Cluster expansion of a lattice gas on the cubic lattice of linked octahedra: how to share the energy among clusters

The infinite cubic lattice of linked octahedra consists of the integer points (x, y, z) with exactly two coordinates divisible by 3, with metric R² = x² + y² + z². Each site has an occupation n = 0 or 1, and H = Σ V nᵢnⱼ + Σ W nᵢnⱼnₖ − Σ μ nᵢ, counting each pair once, with couplings labelled by symmetry class. W₁ acts on every image of the equilateral triangle (1,0,0), (0,1,0), (0,0,1) (4/3 per site). W₂ acts on every image of the triangle (1,0,0), (2,0,0), (0,1,0) (4 per site).

class | R² | example | pairs per site
1 | 1 | (1,0,0) to (2,0,0) | 1/2
2 | 2 | (1,0,0) to (0,1,0) | 2
3 | 4 | (−1,0,0) to (1,0,0) | 1/2

Bound the ground-state energy per site, E₀, for (V₁, V₂, V₃, W₁, W₂, μ) = (6, 3, 5, 2, 2, 9), (8, 5, 5, −1, 1, 26) and (20, 4, 5, 5, 1, 38).

With spatial averages θ = ⟨n⟩, P = ⟨nᵢnⱼ⟩ and T = ⟨nᵢnⱼnₖ⟩, the energy per site is E = (1/2)V₁P₁ + 2V₂P₂ + (1/2)V₃P₃ + (4/3)W₁T₁ + 4W₂T₂ − μθ. If a cluster's energy ε averages to E over its symmetry images, then E₀ ≥ min ε. Equal shares divide each coefficient by the number of such terms in the cluster. Optimized shares, from a linear program, move weight between terms that are congruent under the lattice's symmetries. Consistent marginals also allow differences of congruent products that are not in H, which average to zero too. Every bound is checked exactly on all states. The clusters need not be nested, and a site's letter also stands for its value.

sites | cluster | terms in θ, P₁, P₂, P₃, T₁, T₂ | states up to symmetry
6 | a (0,0,−1), b (0,−1,0), c (1,0,0), d (2,0,0), e (0,1,0), f (0,0,1) | 6, 1, 8, 2, 4, 4 | 24
8 | a (0,0,−1), b (0,−1,0), c (−2,0,0), d (−1,0,0), e (1,0,0), f (2,0,0), g (0,1,0), k (0,0,1) | 8, 2, 12, 3, 8, 8 | 60
10 | a (0,0,−1), b (0,−2,0), c (0,−1,0), d (−2,0,0), e (−1,0,0), f (1,0,0), g (2,0,0), k (0,1,0), l (0,2,0), m (0,0,1) | 10, 4, 12, 3, 8, 16 | 165
12 | a (0,0,−2), b (0,0,−1), c (0,−2,0), d (0,−1,0), e (−2,0,0), f (−1,0,0), g (1,0,0), k (2,0,0), l (0,1,0), m (0,2,0), o (0,0,1), p (0,0,2) | 12, 6, 12, 3, 8, 24 | 220
14 | a (0,0,−1), b (3,0,−1), c (0,−1,0), d (3,−1,0), e (−2,0,0), f (−1,0,0), g (1,0,0), k (2,0,0), l (4,0,0), m (5,0,0), o (0,1,0), p (3,1,0), r (0,0,1), s (3,0,1) | 14, 3, 24, 6, 16, 16 | 1812

The 6-site cluster can be checked by hand. The table below lists its states up to symmetry, with their sums of the terms in θ, P₁, P₂, P₃, T₁, T₂, and their energies.
For (6, 3, 5, 2, 2, 9), equal shares for (θ, P₁, P₂, P₃, T₁, T₂) are (−3/2, 3, 3/4, 5/4, 2/3, 2), which gives ε₁ ≥ −15/4. Adding −(1/2)(a + b + e + f) + (3/2)d + (1/2)c + (1/2)(ab + ae + bf + ef) − (1/2)(ac + bc + ce + cf) − (1/4)(abe + abf + aef + bef) + (1/2)(acf + bce), which averages to 0, gives ε₁′ ≥ −11/4.
For (8, 5, 5, −1, 1, 26), equal shares are (−13/3, 4, 5/4, 5/4, −1/3, 1), which gives ε₂ ≥ −85/6. Adding (121/96)(a + b + e + f) − (151/96)d − (111/32)c + (13/48)(ab + ae + bf + ef) − (13/48)(ac + bc + ce + cf) + (1/32)(abe + abf + aef + bef) − (1/16)(acf + bce), which averages to 0, gives ε₂′ ≥ −1037/96.
For (20, 4, 5, 5, 1, 38), equal shares are (−19/3, 10, 1, 5/4, 5/3, 1), which gives ε₃ ≥ −151/6. Adding (73/24)(a + b + e + f) − (65/12)d − (27/4)c + (23/24)(ab + ae + bf + ef) − (23/24)(ac + bc + ce + cf) − (5/8)(abe + abf + aef + bef) + (5/4)(acf + bce), which averages to 0, gives ε₃′ ≥ −205/12.

abcdef | sums of its terms | 12ε₁ | 12ε₁′ | 12ε₂ | 96ε₂′ | 12ε₃ | 24ε₃′
000000 | 0, 0, 0, 0, 0, 0 | 0 | 0 | 0 | 0 | 0 | 0
000001 | 1, 0, 0, 0, 0, 0 | −18 | −24 | −52 | −295 | −76 | −79
000011 | 2, 0, 1, 0, 0, 0 | −27 | −33 | −89 | −444 | −140 | −111
000100 | 1, 0, 0, 0, 0, 0 | −18 | 0 | −52 | −567 | −76 | −282
000101 | 2, 0, 0, 0, 0, 0 | −36 | −24 | −104 | −862 | −152 | −361
000111 | 3, 0, 1, 0, 0, 0 | −45 | −33 | −141 | −1011 | −216 | −393
001000 | 1, 0, 0, 0, 0, 0 | −18 | −12 | −52 | −749 | −76 | −314
001001 | 2, 0, 1, 0, 0, 0 | −27 | −33 | −89 | −950 | −140 | −392
001011 | 3, 0, 3, 0, 1, 0 | −19 | −31 | −115 | −1037 | −172 | −383
001100 | 2, 1, 0, 0, 0, 0 | 0 | 24 | −56 | −932 | −32 | −356
001101 | 3, 1, 1, 0, 0, 1 | 15 | 27 | −81 | −1037 | −84 | −410
001111 | 4, 1, 3, 0, 1, 2 | 47 | 53 | −95 | −1028 | −104 | −377
010010 | 2, 0, 0, 1, 0, 0 | −21 | −33 | −89 | −470 | −137 | −128
010011 | 3, 0, 2, 1, 0, 0 | −21 | −30 | −111 | −470 | −189 | −128
010110 | 3, 0, 0, 1, 0, 0 | −39 | −33 | −141 | −1037 | −213 | −410
010111 | 4, 0, 2, 1, 0, 0 | −39 | −30 | −163 | −1037 | −265 | −410
011010 | 3, 0, 2, 1, 0, 0 | −21 | −33 | −111 | −1037 | −189 | −410
011011 | 4, 0, 5, 1, 2, 0 | 4 | −11 | −126 | −1007 | −189 | −329
011110 | 4, 1, 2, 1, 0, 2 | 45 | 51 | −91 | −1028 | −121 | −404
011111 | 5, 1, 5, 1, 2, 3 | 94 | 97 | −94 | −902 | −109 | −299
110011 | 4, 0, 4, 2, 0, 0 | −6 | −18 | −118 | −344 | −226 | −128
110111 | 5, 0, 4, 2, 0, 0 | −24 | −18 | −170 | −911 | −302 | −410
111011 | 5, 0, 8, 2, 4, 0 | 44 | 26 | −126 | −857 | −174 | −218
111111 | 6, 1, 8, 2, 4, 4 | 158 | 158 | −82 | −656 | −82 | −164

For (6, 3, 5, 2, 2, 9), take particles only where x + y + z ≡ 1 mod 3 (6-site cell, space group R3m). Its moments (θ, P₁, P₂, P₃, T₁, T₂) are (1/2, 0, 1/4, 0, 1/8, 0), so E₀ ≤ −8/3. The table gives a lowest state of each cluster under equal shares, and its lower bounds. Gaps, in brackets, are relative to the ordering energy (a uniformly random configuration’s energy minus this one’s), −7/24 + 8/3 = 19/8. An entry “same” repeats the bound to its left.

sites | lowest state | equal | optimized | marginals
6 | 000111 | −15/4 (46%) | −79/28 (6.5%) | −11/4 (3.5%)
8 | 00100111 | −4 (56%) | −8/3 | same
10 | 1101001011 | −137/30 (80%) | −8/3 | same
12 | 101010010111 | −19/4 (88%) | −8/3 | same
14 | 00001000011111 | −47/14 (29%) | −8/3 | same

So E₀ = −8/3. On 6 sites equal shares pick 000111, which, averaged over the cluster's symmetries, gives ⟨d⟩ = 1 but ⟨a⟩ = 1/2, although these are congruent. On 6 sites optimized shares still allow 000011 (1/7), 000111 (3/7), 001001 (2/7) and 011010 (1/7), which give ⟨acf⟩ = 1/14 but ⟨abe⟩ = 0.

For (8, 5, 5, −1, 1, 26), take vacancies only at (0,0,−1), (1,0,0), (0,0,1), (1,0,3), (0,1,3), with periods (3,0,0), (0,3,0), (0,0,6) (12-site cell, space group Pm). Its moments are (7/12, 1/6, 7/24, 1/3, 1/8, 1/24), so E₀ ≤ −43/4. Gaps, in brackets, are relative to the ordering energy, −205/24 + 43/4 = 53/24.

sites | lowest state | equal | optimized | marginals
6 | 110111 | −85/6 (155%) | −1427/132 (2.7%) | −1037/96 (2.4%)
8 | 11100111 | −29/2 (170%) | −43/4 | same
10 | 1101001011 | −443/30 (182%) | −43/4 | same
12 | 101011110101 | −91/6 (200%) | −43/4 | same
14 | 11111001011111 | −296/21 (151%) | −43/4 | same

So E₀ = −43/4. On 6 sites equal shares pick 110111, which gives ⟨c⟩ = 0 but ⟨a⟩ = 1.

For (20, 4, 5, 5, 1, 38), take vacancies only at (1,0,−3), (0,0,−1), (0,−1,0), (0,2,0), (0,0,1), (0,3,1), (0,−1,3), (2,0,3), (0,1,3), (0,0,5), with periods (3,3,0), (3,−3,0), (3,0,6) (24-site cell, space group Fmm2). Its moments are (7/12, 1/6, 1/4, 1/2, 0, 1/24), so E₀ ≤ −205/12. Gaps, in brackets, are relative to the ordering energy, −301/24 + 205/12 = 109/24.

sites | lowest state | equal | optimized | marginals
6 | 110111 | −151/6 (178%) | −275/16 (2.3%) | −205/12
8 | 11100111 | −145/6 (156%) | −205/12 | same
10 | 1101001011 | −659/30 (108%) | −205/12 | same
12 | 101011110101 | −127/6 (90%) | −205/12 | same
14 | 11111000011111 | −479/21 (126%) | −205/12 | same

So E₀ = −205/12.

The linear programs for the two largest clusters took 0.09 s on 12 sites and 0.8 s on 14 sites.